Building a superpotential for a Coulomb potential with delayed screening, one function at a time

In the continuum in three dimensions, H = −½∇² + V(r) in atomic units, with V(r) = −(1/r + 0.05)e^(−0.05r). Bound the lowest level E with ℓ = 0 and with ℓ = 1 by factorizing H. Errors are relative to the binding energy.

Bounds are rounded outwards (lower ones down, upper ones up). Errors come from the printed numbers, unless stated otherwise; those marked "under" are worst cases, rounded up.

For ℓ = 0 and any φ(r), let A = d/dr − 1/r + φ. On reduced radial functions H = ½A†A + L, where L = V + ½(φ′ + 2φ/r − φ²), so E ≥ inf L (Barta), as A†A ≥ 0. If the solution of Au = 0 has a finite norm and energy, it gives the upper bound ⟨L⟩. Maximizing inf L is a convex problem. Of 27 candidate terms, each step adds the one that does best and can be rounded and proved in interval arithmetic, with near ties going to the shorter formula. A few of the others, picked by rank, are compared with it, using unrounded and uncertified optima. The tables give each step's bounds, L at a few radii, and the time to round and prove the lower bound. Errors are measured from the middle of the node count's interval.

1. Alone, a constant leaves an error of 0.35%. Using 1/(5 + r) instead would make it 49 times as large, and using e^(−0.2r) instead would make it 57 times as large. With φ = 1, L = 1/r − 0.5 − e^(−0.05r)/r − 0.05e^(−0.05r) ≥ −0.5, tightest at r = 0 and ∞. Here u = r exp(−r).
2. Adding 1/(5 + r) removes 58% of the error. That gain would be 97% as large with e^(−0.2r), 30% with 1/r and under 1% with r e^(−r). With φ = 0.9989 + 0.013/(5 + r), L = 0.9989/r − 0.498900605 − e^(−0.05r)/r − 0.05e^(−0.05r) + 0.013/(r(5 + r)) − 0.0129857/(5 + r) − 0.0065845/(5 + r)² ≥ −0.49898, tightest at r ≈ 0.95. Here u = r (5 + r)^(−0.013) exp(−0.9989r).
3. Adding r/(25 + r²) removes 93% of the error. That gain would be 99% as large with r e^(−0.04r²), 79% with e^(−0.5r) and under 1% with 1/r. With φ = 0.998 + 0.0101/(5 + r) + 0.0363r/(25 + r²), L = 0.998/r − 0.498002 − e^(−0.05r)/r − 0.05e^(−0.05r) + 0.0101/(r(5 + r)) − 0.0100798/(5 + r) + 0.05445/(25 + r²) − 0.0362274r/(25 + r²) − 0.005101005/(5 + r)² − 0.00036663r/((5 + r)(25 + r²)) − 0.036958845r²/(25 + r²)² ≥ −0.498299, tightest at r ≈ 0.32 and 1.6.
4. Adding r e^(−0.04r²) removes 40% of the error. That gain would be 83% as large with e^(−0.2r). With φ = 0.995 + 0.0253/(5 + r) + 0.133r/(25 + r²) − 0.00335r e^(−0.04r²), φ′ = −0.0253/(5 + r)² − 0.133(5 + r)(r − 5)/(25 + r²)² + 0.000134(2r² − 25)e^(−0.04r²) and L ≥ −0.498278, tightest at r ≈ 1.7.
5. Adding r e^(−0.25r²) removes 56% of the error. That gain would be 92% as large with r/√(4 + r²). With φ = 0.9982 + 0.0093/(5 + r) + 0.106r/(25 + r²) − 0.00267r e^(−0.04r²) − 0.000169r e^(−0.25r²), φ′ = −0.0093/(5 + r)² − 0.106(5 + r)(r − 5)/(25 + r²)² + 0.0001068(2r² − 25)e^(−0.04r²) + 0.0000845(r² − 2)e^(−0.25r²) and L ≥ −0.49826, tightest at r ≈ 0.60 and 2.1.

A validated node count gives −0.498246100 < E < −0.498246099.
step | lower | error | upper | error | L(0.2) | L(0.66) | L(1.3) | L(2.4) | L(5) | time
1 | −0.5 | 0.35% | −0.4982443 | 0.00036% | −0.4998 | −0.4992 | −0.4984 | −0.4972 | −0.4947 | 5 ms
2 | −0.49898 | 0.15% | −0.49824521 | 0.00018% | −0.49439 | −0.49878 | −0.49883 | −0.49773 | −0.49493 | 30 ms
3 | −0.498299 | 0.011% | −0.498246029 | 0.000014% | −0.498287 | −0.498288 | −0.498294 | −0.498237 | −0.49687 | 60 ms
4 | −0.498278 | 0.0064% | −0.4982460927 | 1.4×10⁻⁶% | −0.498204 | −0.498266 | −0.498270 | −0.498235 | −0.497956 | 90 ms
5 | −0.49826 | 0.0028% | −0.4982460986 | under 3×10⁻⁷% | −0.498150 | −0.498259 | −0.498250 | −0.498257 | −0.498119 | 0.1 s

Refitting without one term multiplies the final unrounded error by 170 (a constant), 130 (1/(5 + r)), 3.5 (r/(25 + r²)), 2.6 (r e^(−0.04r²)) and 2.3 (r e^(−0.25r²)). At step 4 the dual optimum (uncertified), the lowest-energy distribution that these terms can't rule out, puts probabilities 0.220, 0.774 and 0.006 at r ≈ 0.400, 1.72 and 7.37. Its ⟨r⟩ ≈ 1.46 and ⟨V⟩ ≈ −0.999 compare with the true 1.50 and −1.00.

For ℓ = 1, L = V + ½(φ′ + 4φ/r − φ²).

1. Alone, a constant leaves an error of 4.3%. Using 1/(20 + r) instead would make it 2.2 times as large, and using e^(−0.05r) instead would make it 2.6 times as large. With φ = 0.5, L = 1/r − 0.125 − e^(−0.05r)/r − 0.05e^(−0.05r) ≥ −0.125, tightest at r = 0 and ∞. Here u = r² exp(−0.5r).
2. Adding 1/(20 + r) removes 78% of the error. That gain would be 99% as large with e^(−0.05r). With φ = 0.491 + 0.4/(20 + r), L = 0.982/r − 0.1205405 − e^(−0.05r)/r − 0.05e^(−0.05r) + 0.8/(r(20 + r)) − 0.1964/(20 + r) − 0.28/(20 + r)² ≥ −0.121, tightest at r ≈ 4.0. Here u = r² (20 + r)^(−0.4) exp(−0.491r).
3. Adding r/(400 + r²) removes 98% of the error. That gain would be 99.8% as large with r e^(−0.0025r²). With φ = 0.489 + 0.238/(20 + r) + 0.852r/(400 + r²), L = 0.978/r − 0.1195605 − e^(−0.05r)/r − 0.05e^(−0.05r) + 0.476/(r(20 + r)) − 0.116382/(20 + r) + 2.13/(400 + r²) − 0.416628r/(400 + r²) − 0.147322/(20 + r)² − 0.202776r/((20 + r)(400 + r²)) − 1.214952r²/(400 + r²)² ≥ −0.119917, tightest at r ≈ 3.0 and 8.2.

A validated node count gives −0.119890229 < E < −0.119890228.
step | lower | error | upper | error | L(1) | L(2.7) | L(4.6) | L(7.1) | L(10) | time
1 | −0.125 | 4.3% | −0.119851 | 0.033% | −0.1238 | −0.1219 | −0.1201 | −0.1180 | −0.1160 | 5 ms
2 | −0.121 | 0.93% | −0.1198805 | 0.0081% | −0.1092 | −0.1203 | −0.1209 | −0.1195 | −0.1175 | 20 ms
3 | −0.119917 | 0.022% | −0.119890215 | 0.000011% | −0.119320 | −0.119914 | −0.119899 | −0.119909 | −0.119890 | 80 ms

These factorizations alone put the excitation energy between 0.378329 and 0.378370.